Moment hierarchy for the spin-1/2 Heisenberg model on the stacked checkerboard lattice, J = (1, 1, 1)

Spins 1/2 sit on the infinite stacked checkerboard lattice (identical layers directly above each other). Its 3D cell has two sites (A1, A2), and A2(1,0,0) is A2 shifted by (1,0,0) cells. Each cell's eight bonds form three symmetry classes:
class 1, J₁ = 1: A1–A2, A1–A2(1,0,0), A1–A2(0,1,0), A1–A2(1,1,0) (in a layer, making sheets)
class 2, J₂ = 1: A1–A1(0,1,0), A2–A2(1,0,0) (in a layer, making chains)
class 3, J₃ = 1: A1–A1(0,0,1), A2–A2(0,0,1) (between layers, making chains)
H = Σ J Sᵢ·Sⱼ counts each bond once, with ħ = 1. Bound the ground-state energy per site, e.

Bounds and proved ranges are rounded outwards (lower ends down, upper ends up), and a tiny safety margin can shift even round values. Gaps and percentages come from the printed numbers.

Let c₁, c₂, c₃ be the means of ⟨S·S⟩ over each class. Then e = 2c₁ + c₂ + c₃. Squares give a first bound. Their four-spin terms cancel by S×S = iS, and an unbonded pair is given its extreme S·S.
Let S be A1's spin, and L₁ the sum over A2, A2(1,0,0), A2(0,1,0), A2(1,1,0), L₂ the sum over A1(0,1,0), A1(0,−1,0) and L₃ the sum over A1(0,0,1), A1(0,0,−1). For U = −3.9 S − 0.4 L₁ − 0.4 L₂ − 0.5 L₃ + iS×(0.9 L₁ + 0.9 L₂ + L₃) and V = 2 + S·(0.9 L₁ + 0.9 L₂ + L₃),
  0 ≤ U†·U + V² = 15.4075 + 12.21 S·L₁ + 12.21 S·L₂ + 13.7 S·L₃ + 0.7675 L₁² + 1.535 L₁·L₂ + 1.75 L₁·L₃ + 0.7675 L₂² + 1.75 L₂·L₃ + L₃².
On average S·L₁ = 4c₁, S·L₂ = 2c₂, S·L₃ = 2c₃, L₁² ≤ 5 + 4c₂, L₁·L₂ ≤ 1 + 4c₁, L₁·L₃ ≤ 2, L₂² ≤ 2, L₂·L₃ ≤ 1 and L₃² ≤ 2, so 54.98 c₁ + 27.49 c₂ + 27.4 c₃ ≥ −29.565.
Multiplying by 0.03638 gives e ≥ −1.07558 + R, with the remainder R = −0.00018 c₁ − 0.00009 c₂ + 0.00319 c₃ (rounded away from zero). Since c₁ ≤ 1/4, c₂ ≤ 1/4 and c₃ ≥ −3/4, R ≥ −0.00246. So e ≥ −1.0781.

Any state bounds e from above. These repeat a unit along the given cell vectors, perhaps with commuting or disjoint gates on top, so that interval arithmetic can evaluate them on the infinite lattice.
optimized unit | repeated by | e ≤
four unentangled spins | (1,0,0) (0,1,0) (0,0,2) | −0.5 + 10⁻⁶
four spins with 16 commuting gates exp(−iθSᶻSᶻ), one a bond, in local axes | (1,0,0) (0,1,0) (0,0,2) | −0.6734
one 16-site cluster | (2,0,0) (0,2,0) (0,0,2) | −0.6277
one 16-site cluster joined by four 4-site gates | (1,1,0) (1,−1,2) (1,−1,−2) | −0.6809

The matrix ⟨P†Q⟩ over any list of operators is positive semidefinite in every state. A ground state averaged over symmetries keeps its energy, so entries can be equated under translations and 16 point operations, and many vanish or coincide by spin symmetries and time reversal. Optimizing over the remaining entries, or moments, is a semidefinite program, whose dual certificate is verified in interval arithmetic. The list is centred on A1, with 1 included, and reach is the sum of an operator's sites' distances from the centre, in bonds. For example, with A1, A2, A1(0,1,0) as sites 0 to 2, the matrix's real part, summed over components, includes
P \ Q | S₀ | S₁ | S₂ | iS₀×S₁ | iS₀×S₂
S₀ | 3/4 | c₁ | c₂ | −c₁ | −c₂
S₁ | c₁ | 3/4 | ⟨S₁·S₂⟩ | c₁ | 0
S₂ | c₂ | ⟨S₁·S₂⟩ | 3/4 | 0 | c₂
iS₀×S₁ | −c₁ | c₁ | 0 | 3/8 − (1/2)c₁ | (1/2)⟨S₁·S₂⟩
iS₀×S₂ | −c₂ | 0 | c₂ | (1/2)⟨S₁·S₂⟩ | 3/8 − (1/2)c₂

rung | operators added (how many) | moments | e ≥ | relative gap to −0.6809 | uncertified c₁, c₂, c₃ | seconds
1 | Sᵢ to reach 1 (9) | 10 | −1.5001 | 120% | −0.25, −0.25, −0.75 | <0.1
2 | Sᵢ to reach 2 (39) | 43 | −1.5001 | 120% | −0.24, −0.27, −0.75 | <0.1
3 | Sᵢ·Sⱼ on bonds to reach 4 (92) | 260 | −1.0446 | 53% | −0.17, −0.17, −0.53 | 0.1
4 | Sᵢ×Sⱼ on bonds to reach 3 (58) | 502 | −0.8109 | 19% | −0.15, −0.15, −0.37 | 0.4
5 | rank-2 SᵢSⱼ on bonds to reach 3 (58) | 502 | −0.8108 | 19% | −0.15, −0.15, −0.37 | 0.5
6 | products of spins two steps apart to reach 2 (156) | 1385 | −0.7998 | 17% | −0.15, −0.14, −0.36 | 3
7 | three-spin products to reach 2 (112) | 1385 | −0.7968 | 17% | −0.15, −0.14, −0.36 | 5
8 | Sᵢ to reach 3 (109); Sᵢ·Sⱼ on bonds to reach 6 (306); Sᵢ×Sⱼ on bonds to reach 4 (92); rank-2 SᵢSⱼ on bonds to reach 4 (92); three-spin products to reach 3 (296) | 4444 | −0.7805 | 15% | −0.14, −0.14, −0.36 | 65
Rank 2 is the symmetric traceless part of the tensor product, and pairs two steps apart get all three products. Three-spin products live on connected triples, as Sᵢ(Sⱼ·Sₖ) and Sᵢ·(Sⱼ×Sₖ). The levels of a two-arm star require 2c₃ ≥ −1, but rungs 1, 2 and 3 have −1.50, −1.50 and −1.06. Rung 4 has −0.74.

Starting from rung 7's −0.7968, each group of operators is either dropped or extended by one shell, and the extensions' gains were used to choose rung 8:
operators | e ≥ if dropped | next reach (how many) | moments | e ≥ if extended
Sᵢ | −0.8106 | 3 (109) | 1930 | −0.7880
Sᵢ·Sⱼ on bonds | −0.7973 | 5 (220) | 2175 | −0.7958
Sᵢ×Sⱼ on bonds | −0.8107 | 4 (92) | 1816 | −0.7968
rank-2 SᵢSⱼ on bonds | −0.7968 | 4 (92) | 1816 | −0.7968
products of spins two steps apart | −0.8070 | 3 (360) | 2924 | −0.7950
three-spin products | −0.7998 | 3 (296) | 1599 | −0.7826
Of the extensions that were run, that of three-spin products gains most, 0.0142 or 12% of that rung's gap. Adding Sᵢ·Sⱼ on bonds gained 0.4555 at first, but only 0.0005 of that is lost by dropping them now.

Rung 8 raises the −1.0781 worked out above to −0.7805, with a separate certificate that isn't printed. So −0.7805 ≤ e ≤ −0.6809, which is 0.1809 to 0.2805 below the unentangled state's −0.5. Diagonalizing 18 sites with periods (1,0,2) (1,−1,−2) (0,2,−1) gives an uncertified −0.7244. Minimizing and maximizing a mean under rung 7 and e ≤ −0.6809 bounds it too.
symmetry-averaged mean | rung 8, uncertified | best trial state | proved range
c₁ | −0.144 | −0.051 | −0.343 to 0.014
c₂ | −0.136 | −0.282 | −0.440 to 0.239
c₃ | −0.356 | −0.296 | −0.461 to −0.129
S·S on A1–A1(1,0,0) (2 steps) | 0.045 | not run | ≥ −0.331
S·S on A1–A2(0,0,1) (2 steps) | 0.087 | not run | −0.046 to 0.241
S·S on A1–A1(1,0,1) (3 steps) | −0.039 | not run | ≥ −0.389
S·S on A1–A1(1,1,1) (3 steps) | −0.023 | not run | not run
S·S on A1–A1(1,0,2) (4 steps) | 0.023 | not run | not run

At other values of the spin S, rung 7 and a state with commuting gates, its repeating unit and angles chosen afresh for each row, give these bounds, beside the rung's uncertified means, all divided by S²:
S | e/S² ≥ | e/S² ≤ | relative gap | c₁ | c₂ | c₃ | S·S on A1–A1(1,0,0)
1 | −2.5988 | −2.3376 | 11% | −0.46 | −0.45 | −1.22 | 0.17
3/2 | −2.3978 | −2.2225 | 7.9% | −0.42 | −0.41 | −1.14 | 0.16
2 | −2.2973 | −2.1658 | 6.1% | −0.40 | −0.39 | −1.11 | 0.16
5/2 | −2.2372 | −2.1322 | 4.9% | −0.39 | −0.37 | −1.09 | 0.16
3 | −2.1972 | −2.1098 | 4.1% | −0.38 | −0.36 | −1.07 | 0.17